The spin of four strongly repelling electrons on an icosahedron

The 12 sites have one orbital each, and the 30 bonds are 1–2–…–7, 8–9–10–11–12, 1–6, 1–8, 1–9, 1–12, 2–6, 2–7, 2–9, 3–7, 3–9, 3–10, 4–7, 4–10, 4–11, 5–7, 5–11, 5–12, 6–12, 8–10, 8–11 and 8–12. The Hamiltonian is H = −t Σ hᵢⱼ + U Σ nᵢ↑nᵢ↓, where hᵢⱼ = Σσ (c†ᵢσ cⱼσ + h.c.) hops along a bond. Here t = 1, so energies are in units of t.

This finite Hubbard model holds four electrons, and E(S) is its lowest energy with total spin S. Which spin does the ground state have at large U, and from which U on can that be proved?

Each U that suffices for the proof is rounded up, as are bounds marked ≤. Ratios come from the printed numbers.

The one-electron levels are −5, −2.23607 (three times), 1 (five times) and 2.23607 (three times). The fully polarized state fills the lowest four, for an energy of −11.7082 at any U. Let T be the hopping, P project on states with no doubly occupied site, and Q = 1 − P. At U = ∞ only PTP is left.

S | multiplets in P | in Q | lowest of T | lowest of PTP
0 | 990 | 726 | −14.4721 | −11.6497
1 | 1485 | 660 | −14.4721 | −12.1895
2 | 495 | 0 | −11.7082 | −11.7082

The triplet wins at U = ∞, and since that state feels no repulsion, its energy E* ≈ −12.1895 is an upper bound at every U. For another spin, let γ be the height of PTP above E*, and κ the depth of T below E*, so that Q(H − E*)Q ≥ U − κ. With B = QTP, the Schur complement shows that this spin lies above E* once U > κ + ‖B(PTP − E*)⁻¹B†‖, and more crudely once U > κ + ‖B‖²/γ. For S = 0 the crude value is about 2.2826 + 36.73/0.5398. Keeping all of QHQ gives the exact U at which the spin passes E*. Each value is rounded up and verified (3.7 s in all), and covers every larger U. S = 2 has no states in Q, and stays above E*.

S | κ | γ | ‖B‖² | U that suffices: crude | with the resolvent | with all of QHQ
0 | 2.2826 | 0.5398 | 36.73 | 70.4 | 37.7 | 29.1

So the ground state is a triplet for every U ≥ 29.1. The crude test asks for 2.4 times that, and the resolvent for 1.30 times. The triplet's own energy is lower at finite U, and an upper bound found at one U holds for all smaller U. Using it in place of E* extends the proof a step at a time.

from U | E(1) ≤ | first other spin to reach it | proved down to U
29.1 | −12.6466 | 0 | 13.1
13.1 | −13.0331 | 0 | 7.61
7.61 | −13.3600 | 0 | 4.87
4.87 | −13.6267 | 0 | 3.26
3.26 | −13.8389 | 0 | 2.24
2.24 | −14.0029 | 0 | 1.56
1.56 | −14.1278 | 0 | 1.1
1.1 | −14.2204 | 0 | 0.78

Together these prove S = 1 for all U ≥ 0.78, where we stop. Uncertified values of E(S) − E*, for the spins that depend on U, are:

U | S = 0 | S = 1
1 | −1.965 | −2.052
2 | −1.704 | −1.856
5 | −1.151 | −1.422
10 | −0.642 | −1.003
20 | −0.189 | −0.620
50 | 0.204 | −0.284
100 | 0.363 | −0.149

Other electron numbers N < 12 go the same way, where no spin has over 2600 multiplets. Each other spin listed has no states in Q, and so stays above E* at every U.

N | E* | other S | κ | γ
2 | −9.2279 (S = 0) | 1 | −1.9918 | 1.9918
3 | −10.7494 (S = 1/2) | 3/2 | −1.2773 | 1.2773